Weighted clusters for the transverse-field Ising antiferromagnet on the star lattice, J = (0.3, 1), h = 0.4

Spins 1/2 with Pauli matrices X, Y, Z sit on the infinite star lattice (3.12²). Its 2D cell has six sites (A1 to A6), and A6(0,−1) is A6 shifted by (0,−1) cells. Each cell's nine bonds form two symmetry classes:
class 1, J₁ = 0.3: A1–A2, A1–A3, A2–A3, A4–A5, A4–A6, A5–A6 (making triangles)
class 2, J₂ = 1: A1–A6(0,−1), A2–A4, A3–A5(−1,0) (making dimers)
H = Σ J ZᵢZⱼ − h Σ Xᵢ counts each bond once, with h = 0.4. Bound the ground-state energy per site, e.

Bounds are rounded outwards (lower ones down, upper ones up), and a tiny safety margin can shift even round values. Unless stated otherwise, gaps and percentages come from the printed numbers.

Let z₁, z₂ be the means of ⟨ZZ⟩ over each class and x that of ⟨X⟩ over the sites. Then e = 0.3 z₁ + 0.5 z₂ − 0.4 x. A site's X term anticommutes with its half of its bonds, of norm 0.8. Their squares add, so e ≥ −√(0.4² + 0.8²) ≥ −0.8945.

Any state bounds e from above. These repeat a unit along the given cell vectors, perhaps with commuting or disjoint gates on top, so that interval arithmetic can evaluate them on the infinite lattice.
optimized unit | repeated by | e ≤
six unentangled spins | (1,0) (0,1) | −0.6697
six spins with 9 commuting gates exp(−iθSᶻSᶻ), one a bond, in local axes | (1,0) (0,1) | −0.6916
one 16-site and one 2-site cluster | (1,1) (1,−2) | −0.6951
one 16-site and one 2-site cluster joined by one 4-site and two 3-site gates | (1,1) (1,−2) | −0.6970

For Anderson's cluster bound, spread one cell's total couplings, 1.8 for z₁, 3 for z₂ and −2.4 for x, over the matching terms in a cluster, to make an operator W. Averaged over its symmetry copies, ⟨W⟩ = 6e in the ground state, so e ≥ λ/6 for its lowest eigenvalue λ. The weights can be tuned, and other terms added with weights that cancel over equivalent places, since neither changes that average. These are six of 39 clusters tried with tuned weights, each the best trade-off of bound and simplicity in its size range, except III, picked as a weaker contrast:
I, A1 with two of its three neighbours and two further sites: A1, A2, A3, A4, A5(−1,0)
II, a class-1 triangle with its three neighbours: A1, A2, A3, A4, A5(−1,0), A6(0,−1)
III, a class-2 bond with its four neighbours: A1, A6(0,−1), A2, A3, A4(0,−1), A5(0,−1)
IV, A1 with its three neighbours and four further sites: A1, A6(0,−1), A2, A3, A4(0,−1), A5(0,−1), A4, A5(−1,0)
V, a class-2 bond with its four neighbours and four further sites: A1, A6(0,−1), A2, A3, A4(0,−1), A5(0,−1), A4, A2(0,−1), A5(−1,0), A3(1,−1)
VI, a class-1 triangle with its three neighbours and six further sites: A1, A2, A3, A4, A5(−1,0), A6(0,−1), A5, A6, A4(−1,0), A4(0,−1), A5(0,−1), A6(−1,0)

The table has certified lower bounds on e, with the number of free weights in brackets. The gap is from a row's best bound to the best trial state's energy, relative to that energy's magnitude, 0.6970.
cluster | sites | bonds by class | equal weights | tuned weights | added pair terms | added three-site terms | gap | seconds
I | 5 | 3+2 | −0.7426 | −0.7146 (3) | −0.7126 (8) | −0.7124 (19) | 2.2% | 0.1
II | 6 | 3+3 | −0.7155 | −0.7124 (1) | none free | none free | 2.2% | 0.2
III | 6 | 6+1 | −0.8340 | −0.7146 (2) | −0.7132 (4) | −0.7124 (6) | 2.2% | 0.3
IV | 8 | 6+3 | −0.7471 | −0.7088 (8) | −0.7074 (28) | −0.7066 (112) | 1.4% | 4
V | 10 | 6+5 | −0.7128 | −0.7079 (4) | −0.7065 (17) | −0.7060 (63) | 1.3% | 5
VI | 12 | 12+3 | −0.7943 | −0.7066 (4) | −0.7061 (11) | not run | 1.3% | 6
On V, tuned weights close 31% of the gap from −0.7128, added pair terms 8.9% and added three-site terms 3.2%.

Number the sites of IV from 1 to 8. Each row's terms share its weight evenly.
for | terms | equal weight | mean in a ground state of that W | tuned weight
z₁ | 1–3, 1–4 | 0.6 | −0.329 | 0.947
z₁ | 2–5, 2–6 | 0.6 | −0.333 | 0.327
z₁ | 3–4 | 0.3 | −0.270 | 0.429
z₁ | 5–6 | 0.3 | −0.146 | 0.097
z₂ | 1–2 | 1 | −0.894 | 1.879
z₂ | 3–7, 4–8 | 2 | −0.878 | 1.121
x | 1 | −0.3 | 0.397 | −0.825
x | 2 | −0.3 | 0.399 | −0.659
x | 3, 4 | −0.6 | 0.433 | −0.679
x | 5, 6 | −0.6 | 0.887 | 0
x | 7, 8 | −0.6 | 0.464 | −0.237
Equal weights let x be 0.397 on site 1 but 0.887 on the equivalent site 5. Tuning gives these two terms the weights −0.83 and 0, and both means become 0.512 in a mixture of the tuned W's lowest states. With these rounded weights, interval Cholesky factorization proves W ≥ −4.2526, so e ≥ −0.7088.

That optimum still tells apart operators that the lattice makes equivalent. Added terms equalize the sets (a), (b) and (c) in turn, each the best of up to four tried, using seven of the 20 further free weights.
set | added terms | mean just before its turn | weight
(a) | Y₂Y₇, Y₂Y₈ | 0.029 | −0.1
(a) | Y₇Y₈ | 0.078 | 0.1
(b) | Y₁Y₅, Y₁Y₆ | −0.050 | −0.072
(b) | Y₁Y₇, Y₁Y₈ | −0.024 | 0.123
(b) | Y₂Y₃, Y₂Y₄ | −0.030 | 0.108
(b) | Y₃Y₈, Y₄Y₇ | −0.066 | −0.159
(c) | Y₁Y₃, Y₁Y₄ | 0.059 | −0.134
(c) | Y₂Y₅, Y₂Y₆ | 0.079 | 0.069
(c) | Y₃Y₄ | 0.088 | 0.063
(c) | Y₅Y₆ | 0.661 | 0.002
The eleven earlier weights are now 0.769, 0.492, 0.384, 0.155, 1.947, 1.053, −0.783, −0.712, −0.665, −0.023, −0.217. With this rounding, W ≥ −4.2474, so e ≥ −0.7079, a gain of 0.0009. With unrounded weights, the three steps bring 20.7%, 45.6% and 33.7% of the gain. The table's −0.7074 comes from a separate certificate, with all 28 free weights tuned to seven decimals.

The best lower bound is the table's entry for V with added three-site terms, whose certificate isn't printed. So −0.7060 ≤ e ≤ −0.6970, which is 0.0273 to 0.0363 below the unentangled state's −0.6697. Diagonalizing 12 sites with periods (1,0) (1,−2) gives an uncertified −0.7068, which the lower bound rules out for the infinite lattice.
uncertified mean | optimum of cluster V | best trial state | difference × coefficient in e
z₁ | −0.2959 | −0.2895 | 0.0019
z₂ | −0.8310 | −0.8368 | −0.0029
x | 0.5042 | 0.4796 | 0.0098
The last column adds up to 0.0088, which differs from cluster V's gap of 0.0090 owing to rounding.

Retuning cluster V, without added terms, at other values of h gives these bounds, beside its uncertified means:
h | e ≥ | z₁ | z₂ | x
0 | −0.6001 | −0.33 | −1.00 | 0.00
0.2 | −0.6284 | −0.33 | −0.95 | 0.28
0.6 | −0.8281 | −0.25 | −0.69 | 0.68
0.8 | −0.9770 | −0.19 | −0.56 | 0.80
1.2 | −1.3204 | −0.13 | −0.40 | 0.90
Used as a trial state at another h, the original ground state has energy e + (−x)(h − 0.4), which can't be below that row's bound. Since e ≤ −0.6970, h = 0.6 gives x ≤ (−0.8281 + 0.6970)/(−0.2) ≤ 0.656 and h = 0.2 gives x ≥ (−0.6284 + 0.6970)/0.2 ≥ 0.343.